A rational local energy for a linear-plus-quadratic potential in two dimensions

(a) A particle in two dimensions has H = −∇² + V with V = r²/4 + 2r (ħ²/2m = 1). E₀ is its lowest energy with angular momentum ℓ = 3. Bound E₀ by Barta's inequality, with a polynomial factor in the positive function, and by a trial state.
(b) As in (a), with V = r²/2 + 2r.
(c) As in (a), with V = 9r² + 2r.

Bounds are rounded outwards (lower ones down, upper ones up). Gaps and percentages come from the rounded numbers as printed.

(a) Writing ψ = r³e^(3iθ)f(r) makes f a radial function in 8 dimensions, with ∇²f = f″ + 7f′/r and weight r⁷.

If f > 0 and U = Hf/f, the energy of any gf is ∫f²(g′² + Ug²) with the same weight, so E₀ ≥ inf U.

Take f = φ = e^(−2r). Then
  f′/φ = −2
  ∇²f/φ = 4 − 14/r
  U = r²/4 + 2r − 4 + 14/r
  r(U − 199/25) = r³/4 + 2r² − 299r/25 + 14 = (1/4)r(r − 2)² + 3(r − 54/25)² + 2/625 ≥ 0
so E₀ ≥ 199/25 = 7.96.

Take f = (1 − 8r/5 + 9r²/5)φ with φ = e^(−14r/5). It is positive, as 9r²/5 − 8r/5 + 1 = (9/5)(r − 4/9)² + 29/45. Then
  f′/φ = −126r²/25 + 202r/25 − 22/5
  ∇²f/φ = 1764r²/125 − 8498r/125 + 1924/25 − 154/(5r)
  U = (9r⁴/20 + 16r³/5 − 8531r²/500 + 8748r/125 − 1924/25 + 154/(5r))/(1 − 8r/5 + 9r²/5)
  r(9r² − 8r + 5)(U − 171/20) = 9r⁵/4 + 16r⁴ − 8113r³/50 + 10458r²/25 − 8551r/20 + 154 = (r − 1)²[(9/4)r(r − 7/3)² + 31(r − 1697/775)² + 3191/19375] + 2(r − 161/100)² + 79/5000 ≥ 0
so E₀ ≥ 171/20 = 8.55.

Upper bound. The mean energy of any trial state is at least E₀. The state f = e^(−a²r²/2) has ⟨rⁿ⁺²⟩/⟨rⁿ⟩ = (n + 8)/(2a²) and ⟨r⟩ = 35√π/(32a), and kinetic energy 4a². So ⟨H⟩ = 4a² + 1/a² + 35√π/(16a), which has a minimum near a = 0.912, and a = 9/10 gives E₀ ≤ 81/25 + 100/81 + 175√π/72 < 8.783.

So 8.550 ≤ E₀ ≤ 8.783, a gap of 2.7% of the height above the bottom of the well. Numerically (uncertified) E₀ ≈ 8.7756. On the same scale the lower bounds 7.960 and 8.550 miss it by 9.3% and 2.6%, and the upper by 0.084%.

(b) Take f = φ = e^(−2r). Then
  f′/φ = −2
  ∇²f/φ = 4 − 14/r
  U = r²/2 + 2r − 4 + 14/r
  r(U − 71/8) = r³/2 + 2r² − 103r/8 + 14 = (r − 2)²(r/2 + 2) + 2(r − 55/32)² + 47/512 ≥ 0
so E₀ ≥ 71/8 > 8.87.

Take f = (1 − 8r/5 + 9r²/5)φ with φ = e^(−3r). It is positive, as 9r²/5 − 8r/5 + 1 = (9/5)(r − 4/9)² + 29/45. Then
  f′/φ = −27r²/5 + 42r/5 − 23/5
  ∇²f/φ = 81r²/5 − 369r/5 + 81 − 161/(5r)
  U = (9r⁴/10 + 14r³/5 − 189r²/10 + 379r/5 − 81 + 161/(5r))/(1 − 8r/5 + 9r²/5)
  r(9r² − 8r + 5)(U − 239/25) = 9r⁵/2 + 14r⁴ − 9027r³/50 + 11387r²/25 − 2264r/5 + 161 = (r − 1)²[(9/2)r(r − 2)² + 41(r − 1963/1025)² + 631/25625] + 4(r − 81/50)² + 64/625 ≥ 0
so E₀ ≥ 239/25 = 9.56.

Upper bound, from the last function. Averaging over the normalized φ², ⟨rⁿ⁺¹⟩/⟨rⁿ⟩ = (n + 8)/6, so ⟨r⟩ = 4/3, ⟨r²⟩ = 2, ⟨r³⟩ = 10/3, ⟨r⁴⟩ = 55/9, ⟨r⁵⟩ = 110/9 and ⟨r⁶⟩ = 715/27. Then
  norm = ⟨81r⁴/25 − 144r³/25 + 154r²/25 − 16r/5 + 1⟩ = 99/5 − 96/5 + 308/25 − 64/15 + 1 = 724/75
  kinetic = ⟨729r⁴/25 − 2268r³/25 + 3006r²/25 − 1932r/25 + 529/25⟩ = 891/5 − 1512/5 + 6012/25 − 2576/25 + 529/25 = 172/5
  potential = ⟨81r⁶/50 + 18r⁵/5 − 211r⁴/25 + 268r³/25 − 59r²/10 + 2r⟩ = 429/10 + 44 − 2321/45 + 536/15 − 59/5 + 8/3 = 5573/90
and E₀ ≤ (172/5 + 5573/90)/(724/75) = 43345/4344 < 9.98.

So 9.56 ≤ E₀ ≤ 9.98, a gap of 4.3% of the height above the bottom of the well. Numerically (uncertified) E₀ ≈ 9.873. On the same scale the lower bounds 8.87 and 9.56 miss it by 10% and 3.2%, and the upper by 1.1%.

(c) Take f = φ = e^(−3r). Then
  f′/φ = −3
  ∇²f/φ = 9 − 21/r
  U = 9r² + 2r − 9 + 21/r
  r(U − 137/6) = 9r³ + 2r² − 191r/6 + 21 = 9r(r − 1)² + 20(r − 49/48)² + 91/576 ≥ 0
so E₀ ≥ 137/6 > 22.833.

Take f = (1 − 3r + 5r²)φ with φ = e^(−11r/2). It is positive, as 5r² − 3r + 1 = 5(r − 3/10)² + 11/20. Then
  f′/φ = −55r²/2 + 53r/2 − 17/2
  ∇²f/φ = 605r²/4 − 1573r/4 + 1035/4 − 119/(2r)
  U = (45r⁴ − 17r³ − 593r²/4 + 1581r/4 − 1035/4 + 119/(2r))/(1 − 3r + 5r²)
  r(5r² − 3r + 1)(U − 25) = 45r⁵ − 17r⁴ − 1093r³/4 + 1881r²/4 − 1135r/4 + 119/2 = (r − 9/8)²[45r(r − 1/2)² + (517/4)(r − 3/5)² + 1027r/320 + 3907/8100] + 1735r²/10368 + 961r/36864 ≥ 0
so E₀ ≥ 25.

Upper bound. The mean energy of any trial state is at least E₀. The state f = e^(−a²r²/2) has ⟨rⁿ⁺²⟩/⟨rⁿ⟩ = (n + 8)/(2a²) and ⟨r⟩ = 35√π/(32a), and kinetic energy 4a². So ⟨H⟩ = 4a² + 36/a² + 35√π/(16a), which has a minimum near a = 1.77, and a = 7/4 gives E₀ ≤ 49/4 + 576/49 + 5√π/4 = 4705/196 + 5√π/4 < 26.221.

So 25.000 ≤ E₀ ≤ 26.221, a gap of 4.7% of the height above the bottom of the well. Numerically (uncertified) E₀ ≈ 26.2127. On the same scale the lower bounds 22.833 and 25.000 miss it by 13% and 4.6%, and the upper by 0.032%.